Stark shift of methylketene at 150 kV/cm

Treat methylketene (SMILES CC=C=O) as a rigid rotor with principal axes a, b and c, ignoring nuclear spin. Its calculated dipole (B3LYP/def2-SVPD) is 1.92 D along the a axis and 0.43 D along the b axis. With no angular momentum about the field, a state is a function of the field's direction n = (x, y, z) in the frame (a, b, c). In GHz, with its rounded rotational constants, a coupling of 0.5034 per D·kV/cm and L = −i n×∇ on the unit sphere,

H = 39.8 L_x² + 4.41 L_y² + 4.07 L_z² − 145x − 32y.

Bound its lowest eigenvalue E, and how well 150 kV/cm orients the dipole. All claims are about this model, not about experiment.

Bounds, including derived ones and any figure marked "at least", are rounded outwards (lower ones down, upper ones up), and the field term's minimum is rounded down. Gaps and percentages come from the printed bounds.

The field term alone gives E ≥ −148.490. To use the kinetic energy, take Barta's bound E ≥ min Hψ/ψ with ψ = exp(k·n). The linear part of this local energy is (8.48k_x − 145)x + (43.87k_y − 32)y, when k_z = 0, and the rest is −39.8(n×k)_x² − 4.41(n×k)_y² − 4.07(n×k)_z². Cancelling the linear part, with k ≈ (17.1, 0.729, 0), proves E ≥ −1311, worse than before. The better choice k = (3.6, 0.42, 0) has

Hψ/ψ ≈ −114.472x − 13.575y − 0.718x² + 12.308xy − 52.747y² − 64.174z².

Add 64.18(x² + y² + z² − 1), which is zero, and complete the squares:

63.46(x + 0.09697y − 0.9019)² + 10.84(y − 0.1142)² + 0.00568z² − 115.942.

Done in exact fractions, this gives E ≥ −115.95.

From above, k = (4.05, 0.45, 0) has |⟨n⟩| = coth 2|k| − 1/(2|k|) = 0.87729847, with |k| = 4.0749233, and energy (0.87729847/4.0749233)(4.24·4.05² + 21.935·0.45² − 145·4.05 − 32·0.45). Hence E ≤ −113.601.

For a convergent ladder, keep the spherical harmonics up to J, and within the rest replace the field term by its minimum, about −148.490. That lowers H and leaves only shell J + 1 coupled; higher shells lie above 4.07(J + 2)(J + 3) − 148.490. At J = 0 the coupled levels solve E = −145²/[3(−140.0 − E)] − 32²/[3(−104.6 − E)], the rest of shell 1 lies at −104.3, and the bound is the least of all these.

J | lower | Ritz (upper) | gap/|E| | time
0 | −180 | 0 | 158% | 10 ms
1 | −167 | −81 | 76% | 5 ms
2 | −145 | −104 | 36% | 6 ms
3 | −122 | −111 | 9.7% | 6 ms
4 | −114.19 | −113.37 | 0.72% | 9 ms
5 | −113.673 | −113.623 | 0.044% | 9 ms
6 | −113.6484 | −113.6460 | 0.0021% | 10 ms
7 | −113.64743 | −113.64734 | 7.9×10⁻⁵% | 20 ms
8 | −113.64740 | −113.64739 | 8.8×10⁻⁶% | 20 ms

So the exponentials miss E by 2.0% from below and 0.041% from above, and the ladder passes them at J = 4 and J = 5. Second-order perturbation theory, −(145²/8.48 + 32²/43.87)/3 = −834, is too low by at least 720. Harmonic libration about the field, with quanta 34.77 and 42.40, gives half their sum less 148.490, or −109.9, too high by at least 3.7. Taken alone, the dipole along a gives [−112.10, −112.09] and the dipole along b gives [−7.1725, −7.1724]; their sum is too low by at least 5.6.

E is concave in the field, and its slope against the relative field is −√(145² + 32²)⟨cos⟩, for the angle between dipole and field. At 148.5 and 151.5 kV/cm it is at least −112.35285 and −114.94289, against at most −113.64739 midway. So (−112.35285 + 113.64739)/0.01 ≤ √(145² + 32²)⟨cos⟩ ≤ (−113.64739 + 114.94289)/0.01, and for methylketene ⟨cos⟩ lies in [0.87180, 0.87246]. The last Ritz state has ⟨n⟩ = (0.872, 0.098, 0), uncertified, for a dipole along (0.977, 0.216, 0). The next eigenvalue of this H, 8.48 above E without a field, lies in [−55.42055, −55.42033] by the last row's matrices, which is 58.2268 to 58.2271 above it.

Gaps and ratios use the printed bounds unless stated. Intermediate decimals and uncertified values are each rounded from full precision. The comparisons with E use the table's best bounds, which are tighter than the worked exponentials'.